Three charges in a plane, odd under reflection: a moment bootstrap for the energy, and which identities to add

Particles 1, 2 and 3 move in the xy plane with masses 1, 2 and 2 and charges −1, −1 and 4, and their centre of mass is at rest. The distances of 1 and 2 from 3 are a and b, and from each other u. Throughout, ∇² stands for Σ∇ᵢ²/mᵢ and ∇f·∇g for Σ∇ᵢf·∇ᵢg/mᵢ, summed over the moving particles. E is the lowest level with orbital angular momentum 0 whose spatial wave function is odd under y → −y. In units with ħ = 1, in which the Coulomb energy of unit charges at unit distance is 1,
  H = −∇²/2 + V, with V = −4/a − 4/b + 1/u.
A large variational calculation gives E ≈ −5.17999 (computed), and the continuum for this symmetry starts at −32/9 (the symmetry rules out s orbitals). The task is to prove a lower bound without a basis set.

The configurations are |a − b| ≤ u ≤ a + b. The cosines of the triangle's angles at 1, 2 and 3 are c₁ = (a² + u² − b²)/(2au), c₂ = (b² + u² − a²)/(2bu) and c = (a² + b² − u²)/(2ab). The Cartesian coordinates x₁, y₁, x₂, y₂ are measured from 3. The lowest state is unique and has no nodes beyond those that its symmetry forces, so it is χ times a function of a, b and u, where χ = x₁y₂ − y₁x₂. As ∇²χ = 0, ∇²(χf) = χΔf, where Δf = ∇²f + 2∇χ·∇f/χ. Then
  |∇a|² = 3/2, |∇b|² = 1, |∇u|² = 3/2, ∇a·∇b = c/2, ∇a·∇u = c₁, ∇b·∇u = c₂/2, Δa = 9/(2a), Δb = 3/b, Δu = 9/(2u).

Let ψ be the lowest state, ⟨X⟩ the mean of X with weight |ψ|², and g = ∇ ln(ψ/χ). For any function f, ⟨f(H − E)⟩ = 0, which after integrating by parts reads
  ⟨f|g|²/2 + f(V − E) − Δf/4⟩ = 0.
For any vector field Y, integrating by parts gives
  ⟨Y·g + div Y/2⟩ = 0,
where div includes the weight |χ|², so that div(h∇v) = ∇h·∇v + hΔv. Here Y and ∇f must stay bounded near the charges, have no jumps, and grow at most like a power, so that no boundary term is left. The bootstrap keeps a few of these identities, forgets that they come from a wave function, and allows any probability distribution of the configuration and of g that satisfies them. The bound is the lowest energy of any allowed distribution. An identity that this distribution already satisfies can't improve it alone. One that it violates may not either, if other distributions tie with it. To prove a bound, add the identities with multipliers, so that f and Y become sums, and κ multiplies the virial theorem, ⟨|g|²/2 − V′/2⟩ = 0, where V′ is the derivative of V with respect to a dilation, which multiplies each term by its degree in length. Completing the square in g gives
  ⟨f(V − E) − κV′/2 − Δf/4 + div Y/2 − |Y|²/(2(f + κ))⟩ ≤ 0, provided that f ≥ 0 and f + κ ≥ 0.
So if the function in these brackets is nowhere negative with E₀ in place of E, then (E − E₀)⟨f⟩ ≥ 0, and E ≥ E₀. “Proved” means that this was verified rigorously for all configurations by Bernstein subdivision. Proved bounds are rounded down, and the gaps and their percentages come from the bounds and E as printed. Limits are for ε → 0⁺, and a vanishing probability can still add to a mean that is large there. The distributions are rounded, so they meet even the kept identities only to within about 3% of their terms.

Each round scans a list of 28 simple identities for single additions, taking each f with its matching Y. It also looks for groups, by adding all the identities up to some degree and, if they gain, dropping the least useful in turn. It sets aside additions that gain too little, are numerically doubtful, or would bring more than 8 new identities or 20 in all. Of the rest it keeps the one with the largest estimate of ln(old gap/new gap)/(n + 1), even if another has a better bound. Here n is the number of identities added, and the gap is to the computed E. Any other additions shown are picked afterwards, and only if their bounds are worse and don't nearly tie. The tests on the distributions also come afterwards, and play no part in the choice.

Start with (1), (2) and (3):
  (1) f = 1: ⟨|g|²⟩/2 − 4⟨1/a⟩ − 4⟨1/b⟩ + ⟨1/u⟩ − E = 0.
  (2) Y = ∇a: ⟨∇a·g⟩ + 9⟨1/a⟩/4 = 0.
  (3) Y = ∇b: ⟨∇b·g⟩ + 3⟨1/b⟩/2 = 0.
With f = 1 and Y = 1.78∇a + 2.67∇b, E ≥ −8.4 is proved, which leaves a gap of 3.2 to the computed E.
The allowed distribution with the lowest energy is about this one (computed), which no wave function has:
  probability 1 at a = 1, b = 1/ε + 1, u = 1/ε (particle 2 far away, in line on the same side of 3), with g = −1.78∇a − 2.67∇b
  probability 2.4ε at a = 1 + ε, b = ε, u = 1 (particle 2 at 3, in line on the same side of 3), with g = −1.78∇a − 2.67∇b
  probability 0.78ε at a = ε, b = 1 + ε, u = 1 (particle 1 at 3, in line on the same side of 3), with g = −1.78∇a − 2.67∇b

Round 1. Some of the candidate identities, tested on this distribution with E = −8.4:
  (4) Y = ∇u: ⟨∇u·g⟩ + 9⟨1/u⟩/4 = 0.
    Here the left side is 0.445 + 0 ≈ 0.445.
  (5) f = u: ⟨u|g|²⟩/2 − 9⟨1/u⟩/8 + 1 − 4⟨u/a⟩ − 4⟨u/b⟩ − E⟨u⟩ = 0.
    Here the left side tends to +∞.
  (6) Y = u∇a: ⟨u∇a·g⟩ + 9⟨u/a⟩/4 + ⟨c₁⟩/2 = 0.
    Here the left side tends to −∞.
  (7) Y = u∇u: ⟨u∇u·g⟩ + 3 = 0.
    Here the left side tends to +∞.
  (8) f = b: ⟨b|g|²⟩/2 − 3⟨1/b⟩/4 − 4 − 4⟨b/a⟩ + ⟨b/u⟩ − E⟨b⟩ = 0.
    Here the left side tends to +∞.
  (9) Y = b∇a: ⟨b∇a·g⟩ + 9⟨b/a⟩/4 + ⟨c⟩/4 = 0.
    Here the left side tends to −∞.
  (10) Y = a∇b: ⟨a∇b·g⟩ + 3⟨a/b⟩/2 + ⟨c⟩/4 = 0.
    Here the left side is −3.56 + 3.60 + 0.25 ≈ 0.29.
  (11) Y = b∇b: ⟨b∇b·g⟩ + 2 = 0.
    Here the left side tends to −∞.
  (12) f = a: ⟨a|g|²⟩/2 − 9⟨1/a⟩/8 − 4 − 4⟨a/b⟩ + ⟨a/u⟩ − E⟨a⟩ = 0.
    Here the left side is 8.32 − 2.00 − 4.00 − 9.60 + 0 + 8.40 ≈ 1.12.
  (13) f = bu: ⟨bu|g|²⟩/2 − 9⟨b/u⟩/8 − 3⟨u/b⟩/4 − 4⟨bu/a⟩ + ⟨b⟩ − 4⟨u⟩ − ⟨c₂⟩/4 − E⟨bu⟩ = 0.
    Here the left side tends to +∞.
  (14) Y = bu∇a: ⟨bu∇a·g⟩ + 9⟨bu/a⟩/4 + ⟨bc₁⟩/2 + ⟨uc⟩/4 = 0.
    Here the left side tends to −∞.
  (15) Y = bu∇b: ⟨bu∇b·g⟩ + 2⟨u⟩ + ⟨bc₂⟩/4 = 0.
    Here the left side tends to −∞.
  (16) Y = u∇b: ⟨u∇b·g⟩ + 3⟨u/b⟩/2 + ⟨c₂⟩/4 = 0.
    Here the left side tends to −∞.
Adding identities to those kept so far would give (computed):
  (4): no gain (meaning under about 1% of what is left to gain)
  (8), (9) and (11): no gain
  (13), (14) and (15): no gain
  (5), (6), (7), (8), (9), (10) and (12): E ≥ −5.5
  (5), (6) and (16): no gain
Keep (5), (6), (7), (8), (9), (10) and (12). Leaving one of them out would give, for example (computed):
  (5), (6), (7), (8), (9) and (10) alone: E ≥ −6.6
  (5), (6), (7), (8), (10) and (12) alone: E ≥ −5.7
With f = 1 + 0.72a + 0.44b + 0.515u and Y = (2.31 + 0.8b + 0.9u)∇a + (3.1 + 3.3a)∇b + 1.11u∇u, E ≥ −5.47 is proved, which leaves a gap of 0.29.
The allowed distribution with the lowest energy is about this one (computed), which no wave function has:
  probability 0.908 at a = 0.97, b = 0.5, u = 0.97 (75° apart as seen from 3), with g = −1.48∇a − 2.61∇b − 0.45∇u
  probability 0.092 at a = 0.23, b = 0.67, u = 0.44 (in line on the same side of 3), with g = −1.92∇a − 2.29∇b − 0.29∇u
  probability 0.33ε² at a = ε, b = 1/ε + ε, u = 1/ε (particle 1 at 3, particle 2 far away, in line on the same side of 3), with g = −1.78∇a − 1.16∇u
  probability 0.19ε² at a = 1/ε, b = 1/ε², u = 1/ε² + 1/ε (both far away, in line on opposite sides of 3), with g = −1.78∇a − 1.16∇u
  probability 0.075ε² at a = 1/ε², b = 1/ε² + 1/ε, u = 1/ε (both far away, in line on the same side of 3), with g = −0.69∇a − 2.84∇b
  probability 0.049ε² at a = 1/ε², b = 1/ε, u = 1/ε² + 1/ε (both far away, in line on opposite sides of 3), with g = −0.73∇a − 2.67∇b − 0.899∇u
  probability 0.045ε at a = 1/ε, b = 0.2, u = 1/ε + 0.2 (particle 1 far away, in line on opposite sides of 3), with g = −0.73∇a − 2.67∇b − 0.899∇u

Round 2. Some of the candidate identities, tested on this distribution with E = −5.47:
  (16) as above.
    Here the left side is −2.86 + 3.07 + 0.08 ≈ 0.29.
  (17) The virial theorem, from ⟨[H, G]⟩ = 0 for the generator G of dilations: ⟨|g|²⟩/2 − 2⟨1/a⟩ − 2⟨1/b⟩ + ⟨1/u⟩/2 = 0.
    Here the left side is 6.52 − 2.67 − 3.91 + 0.57 ≈ 0.51.
  (4) as above.
    Here the left side is −2.05 + 2.58 ≈ 0.53.
Adding identities to those kept so far would give (computed):
  (16): E ≥ −5.388
  (17): E ≥ −5.424
  (16) and (17): E ≥ −5.344
  (4): E ≥ −5.443
Keep (16) and (17). With f = 1 + 0.854a + 0.504b + 1.1553u, Y = (2.81 + 1.5b + 1.45u)∇a + (3.9 + 3.36a + 2u)∇b + 1.74u∇u and κ = 0.6, E ≥ −5.35 is proved, which leaves a gap of 0.17.

Round 3. Some of the candidate identities:
  (18) Y = a∇a: ⟨a∇a·g⟩ + 3 = 0.
  (19) f = au: ⟨au|g|²⟩/2 − 9⟨a/u⟩/8 − 9⟨u/a⟩/8 + ⟨a⟩ − 4⟨au/b⟩ − 4⟨u⟩ − ⟨c₁⟩/2 − E⟨au⟩ = 0.
  (20) Y = au∇a: ⟨au∇a·g⟩ + 3⟨u⟩ + ⟨ac₁⟩/2 = 0.
  (21) Y = au∇b: ⟨au∇b·g⟩ + 3⟨au/b⟩/2 + ⟨ac₂⟩/4 + ⟨uc⟩/4 = 0.
Adding identities to those kept so far would give (computed):
  (4): E ≥ −5.330
  (18): no gain
  (19), (20) and (21): E ≥ −5.340
  (11): E ≥ −5.319
Keep (11). With f = 1 + 1.23a + 0.91b + 1.244u, Y = (3.3 + 2b + 1.9u)∇a + (4.3 + 4.6a + b + 2u)∇b + 2.1u∇u and κ = 0.8, E ≥ −5.329 is proved, which leaves a gap of 0.15.

Round 4. Some of the candidate identities:
  (22) f = ab: ⟨ab|g|²⟩/2 − 3⟨a/b⟩/4 − 9⟨b/a⟩/8 − 4⟨a⟩ + ⟨ab/u⟩ − 4⟨b⟩ − ⟨c⟩/4 − E⟨ab⟩ = 0.
  (23) Y = ab∇a: ⟨ab∇a·g⟩ + 3⟨b⟩ + ⟨ac⟩/4 = 0.
  (24) Y = ab∇b: ⟨ab∇b·g⟩ + 2⟨a⟩ + ⟨bc⟩/4 = 0.
Adding identities to those kept so far would give (computed):
  (4), (13), (14) and (18): E ≥ −5.280
  (19), (20) and (21): E ≥ −5.295
  (4): E ≥ −5.311
  (22), (23) and (24): E ≥ −5.300
Keep (4), (13), (14) and (18). Leaving one of them out would give, for example (computed):
  (4), (13) and (14) alone: E ≥ −5.302
  (13), (14) and (18) alone: E ≥ −5.290
With f = 1 + 4.35a + 3.3b + 0.35u + 0.11bu, Y = (5.97 + 3a + 6.6b + 0.4u + 0.2bu)∇a + (6.99 + 13a + 6b − 0.2u)∇b + (3.98u − 0.7)∇u and κ = 2, E ≥ −5.284 is proved, which leaves a gap of 0.10.

Round 5. Some of the candidate identities:
  (25) f = u²: ⟨u²|g|²⟩/2 − 3 − 4⟨u²/a⟩ − 4⟨u²/b⟩ + ⟨u⟩ − E⟨u²⟩ = 0.
  (26) Y = u²∇a: ⟨u²∇a·g⟩ + 9⟨u²/a⟩/4 + ⟨uc₁⟩ = 0.
  (27) Y = u²∇b: ⟨u²∇b·g⟩ + 3⟨u²/b⟩/2 + ⟨uc₂⟩/2 = 0.
Adding identities to those kept so far would give (computed):
  (19), (20) and (21): E ≥ −5.258
  (25), (26) and (27): E ≥ −5.264
  (22), (23) and (24): E ≥ −5.268
Keep (19), (20) and (21). Leaving one of them out would give, for example (computed):
  (19) and (21) alone: E ≥ −5.259
With f = 1 + 2.32a + 1.86b + 0.006u + 0.112au + 0.11bu, Y = (4.01 + 1.6a + 3.9b − 0.2u + 0.09au + 0.2bu)∇a + (5.24 + 7a + 3.4b − 0.6u + 0.3au)∇b + (2.55u − 0.7)∇u and κ = 1.2, E ≥ −5.261 is proved, which leaves a gap of 0.081.

With 20 identities, the gap is 2.5% of the first one, and 5.0% of the binding energy.